Casimir bounds for spins 1 on a 10-site fragment of the simple cubic lattice

All 10 sites have spin s = 1. H = Σ J Sᵢ·Sⱼ over 12 bonds:
J = 1 on 1–3, 2–3, 2–5, 3–4, 3–6, 3–8, 4–7, 5–6, 6–7, 6–9, 8–9, 9–10
Bound E₀, the lowest of its 59,049 energies, by splitting H into solvable pieces.

Bounds are rounded outwards (lower ones down, upper ones up). Gaps, the slack and its shares come from the printed numbers.

If H is a sum of pieces, E₀ is at least the sum of their lowest eigenvalues. S(A) sums the spins on the sites A, so S(A)² = Σ s(s+1) + 2Σ Sᵢ·Sⱼ. Two such spins of sizes a and b, coupled to c (written a ⊗ b → c), have S(A)·S(B) = [c(c+1) − a(a+1) − b(b+1)]/2. Images are under (2 4)(5 7).

Minimizing each bond, E₀ ≥ −12×1×(1 + 1) = −24. That would need S₃·S(1,2,4,6,8) = −5×2 = −10, below its minimum −6.

A star is a site with some of its neighbours. A linear program shares the couplings among stars:
  S₃·S(1,2,4,6,8) ≥ −1×(5 + 1) = −6
  S₉·S(6,8,10) ≥ −1×(3 + 1) = −4
  S₅·S(2,6) ≥ −1×(2 + 1) = −3; likewise S₇·S(4,6)
So E₀ ≥ −6 − 4 − 2×3 = −16. Bicliques such as S(2,6)·S(3,5) gain nothing.

Any state's mean energy bounds E₀ from above. A collinear state with 3, 5, 7, 9 down satisfies every bond and gives −12×1 = −12. In a coupled state Sᵢ acts as gᵢS(A) (projection theorem), with g = 1 at first. Joining A to B adds the energy K times the product S(A)·S(B), where K = Σ J gᵢgⱼ over the bonds between them:
  Align S(1,2) to 2: g = 1/2.
  Align S(3,5) to 2: g = 1/2.
  Align S(6,8,10) to 3: g = 1/3.
  S(6,8,10) with S₉, 3 ⊗ 1 → 2: product (6 − 12 − 2)/2 = −4, K = 3×1×(1/3) = 1, energy −4; g scales by (12 − 4)/6 = 4/3 and −1/3.
  S₄ with S(6,8,9,10), 1 ⊗ 2 → 3: product (12 − 2 − 6)/2 = 2, K = 0, energy 0; g scales by (2 + 2)/12 = 1/3 and 2/3.
  S(4,6,8,9,10) with S₇, 3 ⊗ 1 → 2: product (6 − 12 − 2)/2 = −4, K = 1×(1/3) + 1×(8/27) = 17/27, energy −68/27; g scales by (12 − 4)/6 = 4/3 and −1/3.
  S(1,2) with S(4,6…10), 2 ⊗ 2 → 4: product (20 − 6 − 6)/2 = 4, K = 0, energy 0; g scales by 1/2 and 1/2.
  S(1,2,4,6…10) with S(3,5), 4 ⊗ 2 → 2: product (6 − 20 − 6)/2 = −10, K = 3×1×(1/4)×(1/2) + 1×(2/9)×(1/2) + 3×1×(16/81)×(1/2) = 169/216, energy −845/108.
So E₀ ≤ −4 − 68/27 − 845/108 = −1549/108, with S = 2.

method | certified E₀ | relative gap to −15.150
12 bonds | ≥ −24.000 | 58%
+ 46 stars | ≥ −16.000 | 5.6%
+ 3 bicliques | ≥ −16.000 | 5.6%
+ mixtures of S(A)², S(B)², S(A)·S(B) (0.6 s) | ≥ −16.000 | 5.6%
SDP, ⟨O†O⟩ ≥ 0 for O linear in the spins (31 moments, <0.1 s) | ≥ −24.001 | 58%
SDP, O quadratic (632 moments, 0.3 s) | ≥ −15.235 | 0.56%
collinear | ≤ −12.000 | 21%
coupled | ≤ −14.342 | 5.3%
matrix-product state (68 multiplets kept, S = 2, 0.6 s) | ≤ −15.150 | 0

Uncertified ⟨Sᵢ·Sⱼ⟩, averaged over images, in the matrix-product state (coupled state in brackets): −1.225 (−1.250) on 1–3, −1.133 (−1.181) on 2–3, −1.545 (−1.292) on 2–5, −1.098 (−0.988) on 3–6, −1.164 (−0.988) on 3–8, −1.234 (−1.086) on 5–6, −1.078 (−1.333) on 6–9, −1.328 (−1.333) on 8–9, −1.433 (−1.333) on 9–10. The last split's slack, −15.15 + 16 = 0.85, divides among its pieces by how far their means in that state (from unrounded correlations) exceed their minima:
piece | mean | minimum | share with images
S₅·S(2,6) | −2.78 | −3 | 52%
S₃·S(1,2,4,6,8) | −5.753 | −6 | 29%
S₉·S(6,8,10) | −3.84 | −4 | 19%